Two protons and three neutrons in the 0f7/2 shell with a Gaussian force: bounds on the lowest I = 5/2, T = 1/2 level

Two protons and three neutrons occupy one j = 7/2 orbit, a finite basis of 16 states, as in the simplest model of ⁴⁵Ti on a ⁴⁰Ca core. In MeV,
H = −2 n₀ − 0.78 n₁ − 0.85 n₂ − 1.26 n₃ − 0.05 n₄ − 1.62 n₅ + 0.53 n₆ − 3.9 n₇,
where n_J counts the pairs of angular momentum J = 0, …, 7 (isospin 1 for even J, 0 for odd). The pair energies come, scaled and rounded, from an attraction ∝ exp(−r²/μ²) in even partial waves, and a repulsion half as strong in odd ones, with μ = 1.5 in units of the oscillator length. Bound E, the lowest of the eight levels with total spin I = 5/2 and isospin T = 1/2.

Bounds are rounded outwards (lower ones down, upper ones up), and the certificate's collected terms down. Gaps and percentages come from the printed numbers.

⟨H⟩ depends only on the mean n_J ≥ 0, so minimizing it under any conditions that every state obeys bounds E from below. There are 5·4/2 = 10 pairs, so E ≥ 10·(−3.9) = −39. Written as a sum over pairs, T² fixes Y = n₀ + n₂ + n₄ + n₆ at T(T + 1)/2 + 3·5·3/8 = 6. Likewise I² fixes X = 2 n₁ + 6 n₂ + 12 n₃ + 20 n₄ + 30 n₅ + 42 n₆ + 56 n₇ at I(I + 1) + 5·3·j(j + 1) = 35/4 + 945/4 = 245. These sum rules give −26.34, at n₀ = 11/2, n₆ = 1/2 and n₇ = 4.

The square of the rank-k multipole operator (k = 2, …, 7) can't be negative. Recoupled into pairs, it is G_k = 5 + 2 Σ R_k(J) n_J ≥ 0, with R_k(J) = −8(−1)^J{7/2 7/2 J; 7/2 7/2 k} (a 6j symbol). The isovector one (k ≥ 1) is G′_k = 15 + 2 (Σ_(J even) − 3 Σ_(J odd)) R_k(J) n_J ≥ 0. The SO(5) quasi-spin Casimir gives n₀ = [(5 − v)(17 − v)/4 + t(t + 1) − 3/4]/8 at seniority v and reduced isospin t. State counting allows (v, t) = (3, 3/2), (3, 1/2) and (5, 1/2), with n₀ = 5/4, 7/8 and 0, so n₀ ≤ 5/4.

Of these 14 inequalities the minimum violates six. Each step imposes the violated one that raises the bound most. Only the closest runners-up are named, and bounds come from the unrounded minima.
1. G₇ = 5 − (12870 n₀ − 10010 n₁ + 6006 n₂ − 2730 n₃ + 910 n₄ − 210 n₅ + 30 n₆ − 2 n₇)/6435 is −6.00 there. Imposing G₇ ≥ 0 gives E ≥ −19.61, at n₁ ≈ 0.314, n₂ ≈ 5.86, n₄ ≈ 0.140 and n₇ ≈ 3.69. In its place, G′₁ (which was −14) would give −19.68, n₀ ≤ 5/4 would give −21.71 and G₃ (which was −4.8) would give −24.32.
2. G′₁ = 15 − (126 n₀ − 354 n₁ + 102 n₂ − 234 n₃ + 46 n₄ − 18 n₅ − 42 n₆ + 294 n₇)/63 is −10.0 there. Imposing G′₁ ≥ 0 gives E ≥ −18.29, at n₀ ≈ 3.18, n₁ ≈ 1.05, n₄ ≈ 1.87, n₆ ≈ 0.956 and n₇ ≈ 2.95.
3. Imposing n₀ ≤ 5/4 gives E ≥ −17.01, at n₀ = 5/4, n₁ ≈ 1.045, n₂ = 217/64, n₆ = 87/64 and n₇ ≈ 2.955. In its place, G₅ (which was −3.3) would give −18.10.
Now all 14 hold, and G₇ is no longer tight. For a certificate, subtract the conditions with rounded multipliers, collect terms, and give all 10 pairs the lowest coefficient:
H ≥ H − 0.3784 G′₁ − 0.92 (5/4 − n₀) − 2.612 (Y − 6) − 0.01431 (X − 245)
≥ 12.3519 − 2.9352 n₀ − 2.9349 n₁ − 2.9353 n₂ − 2.8373 n₃ − 2.6720 n₄ − 2.1575 n₅ − 2.9353 n₆ − 2.9355 n₇
≥ 12.3519 − 10·2.9355 ≥ −17.01.
Leaving out one group at a time, the linear program falls to −19.61 without the G′_k and to −17.88 without seniority, and can spare the even-rank G_k or the odd-rank G_k.

Trial states in this sector bound E from above. One of greatest G₂, with n_J ≈ 0.93, 0.86, 2.86, 0.58, 0.69, 0.06, 1.52, 2.49, gives E ≤ −14.74. The best I = 5/2, T = 1/2 vector in 117 determinants (10 ms), with n_J ≈ 1.03, 0.73, 2.81, 0.68, 0.63, 0.14, 1.53, 2.45, gives E ≤ −14.89. The best vector's excess of 2.12 MeV over −17.01 comes from the certificate's terms (multiplier times value in the unrounded state), led by 0.3784·4.13 for G′₁ (74%), 0.92·0.217 for (5/4 − n₀) (9%), 0.2635·0.630 for n₄ (8%), 0.778·0.144 for n₅ (5%) and 0.0982·0.677 for n₃ (3%). The other 1% is rounding and smaller terms.

For O of the form a†a†a† (T1) or a†a†a (T2), the three-body terms of O†O + OO† ≥ 0 cancel, which leaves 37 matrix conditions on the n_J, of size ≤ 8. Step 3 violates nine, above all T2 at rank 9/2 and isospin 1/2. That one implies −28 n₀ + 124 n₁ − 24 n₂ + 175 n₃ + 10 n₄ + 69 n₅ + 35 n₆ − 48 n₇ ≥ 0, where step 3 has −81, and this cut alone gives −16.91. With all 37, a minimum (uncertified) has n_J ≈ 1.25, 0.62, 3.00, 0.72, 0.23, 0.02, 1.52, 2.64.
conditions | E ≥ | gap | time
sum rules | −26.34 | 220% | <1 ms
linear program | −17.01 | 41% | <1 ms
+ T1 | −17.01 | 41% | 10 ms
+ T2 | −15.98 | 21% | 40 ms
Gaps to the upper bound are shares of the 5.21 MeV of binding below −9.68, the mean energy of all T = 1/2 states. So −15.98 ≤ E ≤ −14.89 MeV, with the lower bound from the T2 row, whose own certificate isn't printed.

Nearby spins have these numbers of levels, two lower bounds and upper bound.
I | levels | linear program | + T1, T2 | E ≤
1/2 | 3 | −16.78 | −15.61 | −12.61
3/2 | 6 | −17.08 | −16.02 | −13.86
5/2 | 8 | −17.01 | −15.98 | −14.89
7/2 | 10 | −17.53 | −16.14 | −14.83
9/2 | 10 | −16.78 | −15.74 | −14.12
11/2 | 10 | −16.62 | −15.53 | −14.04
13/2 | 9 | −16.09 | −15.02 | −12.98
15/2 | 8 | −16.22 | −14.97 | −13.23
The lowest T = 1/2 level lies at or below −14.89. Run on all 14 possible spins, listed or not, the linear program leaves I ≤ 19/2 for it, the least bound among the rest being −14.25 at I = 21/2. Adding T1 and T2 leaves I ≤ 15/2, the least bound among the rest being −14.39 at I = 17/2.